20 free fermions in a polyomino of 16 squares

· A · · · · ·
· B · · · · ·
· C D E F · ·
· G H I J K L
M N O P · · ·

A to P are unit squares. Spinless fermions fill the lowest 20 levels λₙ of the continuum −∇² in their union, which has hard walls. Bound each level and the total energy. How evenly do they spread?

Bounds are rounded outwards (lower ones down, upper ones up). Gaps and percentages come from the printed bounds.

With area 16, the Li–Yau bound on the sum is 2π×20²/16 ≥ 157.0. Cutting the region into rectangles, and freeing each side that isn't entirely wall, lowers every level. A rectangle's levels are π² times the sum of (half-waves/length)² along x and y:

piece | size | hard on | levels/π²
AB | 1×2 | left, right, top | 1 + (1/4)² = 17/16; 1 + (3/4)² = 25/16; too high: 1 + (5/4)² = 41/16
CG | 1×2 | left | (1/2)² + 0 = 1/4; (1/2)² + (1/2)² = 1/2; (1/2)² + 1 = 5/4; too high: (3/2)² + 0 = 9/4
DEFHIJ | 3×2 | top | 0 + (1/4)² = 1/16; (1/3)² + (1/4)² = 25/144; (2/3)² + (1/4)² = 73/144; 0 + (3/4)² = 9/16; (1/3)² + (3/4)² = 97/144; (2/3)² + (3/4)² = 145/144; 1 + (1/4)² = 17/16; 0 + (5/4)² = 25/16; 1 + (3/4)² = 25/16; too high: (1/3)² + (5/4)² = 241/144
KL | 2×1 | right, bottom, top | (1/4)² + 1 = 17/16; (3/4)² + 1 = 25/16; too high: (5/4)² + 1 = 41/16
M | 1×1 | left, bottom, top | (1/2)² + 1 = 5/4; too high: (3/2)² + 1 = 13/4
NOP | 3×1 | right, bottom | (1/6)² + (1/2)² = 5/18; (1/2)² + (1/2)² = 1/2; (5/6)² + (1/2)² = 17/18; too high: (7/6)² + (1/2)² = 29/18

Hard partitions raise every level:

piece | size | levels/π²
AB, FJ | 1×2 | 1 + (1/2)² = 5/4; 1 + 1 = 2; too high: 1 + (3/2)² = 13/4
CDEGHINOP | 3×3 | (1/3)² + (1/3)² = 2/9; (1/3)² + (2/3)² = 5/9; (2/3)² + (1/3)² = 5/9; (2/3)² + (2/3)² = 8/9; (1/3)² + 1 = 10/9; 1 + (1/3)² = 10/9; (2/3)² + 1 = 13/9; 1 + (2/3)² = 13/9; (1/3)² + (4/3)² = 17/9; (4/3)² + (1/3)² = 17/9; 1 + 1 = 2; (2/3)² + (4/3)² = 20/9; (4/3)² + (2/3)² = 20/9; too high: 1 + (4/3)² = 25/9
KL | 2×1 | (1/2)² + 1 = 5/4; 1 + 1 = 2; too high: (3/2)² + 1 = 13/4
M | 1×1 | 1 + 1 = 2; too high: 1 + 2² = 5

Crouzeix–Raviart levels μₙ on triangles of diameter at most h give 1/λₙ ≤ 1/μₙ + (0.1893h)² (Liu). This proves λ₂₂ ≥ 23.4, which lets the Lehmann–Goerisch method turn 21 piecewise polynomial Ritz functions into lower bounds. Level by level, there are four lower bounds and two upper ones:

n | ≥ cut | ≥ enclosing 7×5 box | ≥ Liu | ≥ Lehmann | ≤ Ritz | ≤ partitioned
1 | 0.61 | 0.59 | 1.90 | 1.91168 | 1.91170 | 2.20
2 | 1.71 | 1.20 | 3.91 | 3.94317 | 3.94319 | 5.49
3 | 2.46 | 1.78 | 5.20 | 5.24137 | 5.24139 | 5.49
4 | 2.74 | 2.20 | 6.34 | 6.40461 | 6.40463 | 8.78
5 | 4.93 | 2.38 | 7.97 | 8.06620 | 8.06623 | 10.97
6 | 4.93 | 3.39 | 9.61 | 9.73966 | 9.73971 | 10.97
7 | 5.00 | 3.61 | 10.15 | 10.26845 | 10.26851 | 12.34
8 | 5.55 | 3.75 | 10.63 | 10.75343 | 10.75348 | 12.34
9 | 6.64 | 4.35 | 11.38 | 11.49782 | 11.49787 | 12.34
10 | 9.32 | 4.80 | 12.09 | 12.22556 | 12.22561 | 14.26
11 | 9.93 | 5.36 | 12.95 | 13.13539 | 13.13546 | 14.26
12 | 10.48 | 5.43 | 13.36 | 13.54880 | 13.54887 | 18.65
13 | 10.48 | 6.51 | 14.80 | 15.03418 | 15.03432 | 18.65
14 | 10.48 | 6.61 | 15.65 | 15.89846 | 15.89858 | 19.74
15 | 12.33 | 6.77 | 16.55 | 16.83432 | 16.83453 | 19.74
16 | 12.33 | 7.12 | 17.67 | 17.95422 | 17.95460 | 19.74
17 | 15.42 | 7.64 | 18.38 | 18.65419 | 18.65527 | 19.74
18 | 15.42 | 8.12 | 19.35 | 19.73918 | 19.73922 | 19.74
19 | 15.42 | 8.58 | 20.01 | 20.42203 | 20.42340 | 21.94
20 | 15.42 | 8.83 | 20.54 | 20.93801 | 20.93989 | 21.94

Below, bracketing sums the cut and partitioned columns, and the finer Liu row and the last row sum theirs. The other rows are separate runs. Rows with a polynomial degree use Lehmann–Goerisch and Ritz, on meshes that are plain or graded towards the re-entrant corners. Liu's totals are compared with the last upper bound.

method | size | total ≥ | total ≤ | gap/upper | time
bracketing | 6 and 5 pieces | 171 | 290 | 41% | –
Liu, h = 0.50 | 360 edges | 205.6 | – | 18% | 50 ms
Liu, h = 0.13 | 6048 edges | 248.4 | – | 1.5% | 0.7 s
degree 2 | 105 functions | no bound, as Ritz value 21 is 26.19 | 272.5 | – | 6 ms
degree 3 | 253 functions | 243 | 254 | 4.3% | 20 ms
degree 3, graded | 661 functions | 248.1 | 252.9 | 1.9% | 50 ms
degree 5, graded | 3061 functions | 252.2107 | 252.2165 | 0.0023% | 0.3 s

A uniform gas would have 1.25 particles per unit area. The trial determinant has these densities, uncertified:

   · 0.90    ·    ·    ·    ·    ·
   · 1.11    ·    ·    ·    ·    ·
   · 1.31 1.38 1.40 1.04    ·    ·
   · 1.42 1.78 1.72 1.23 1.05 0.84
0.90 1.35 1.43 1.14    ·    ·    ·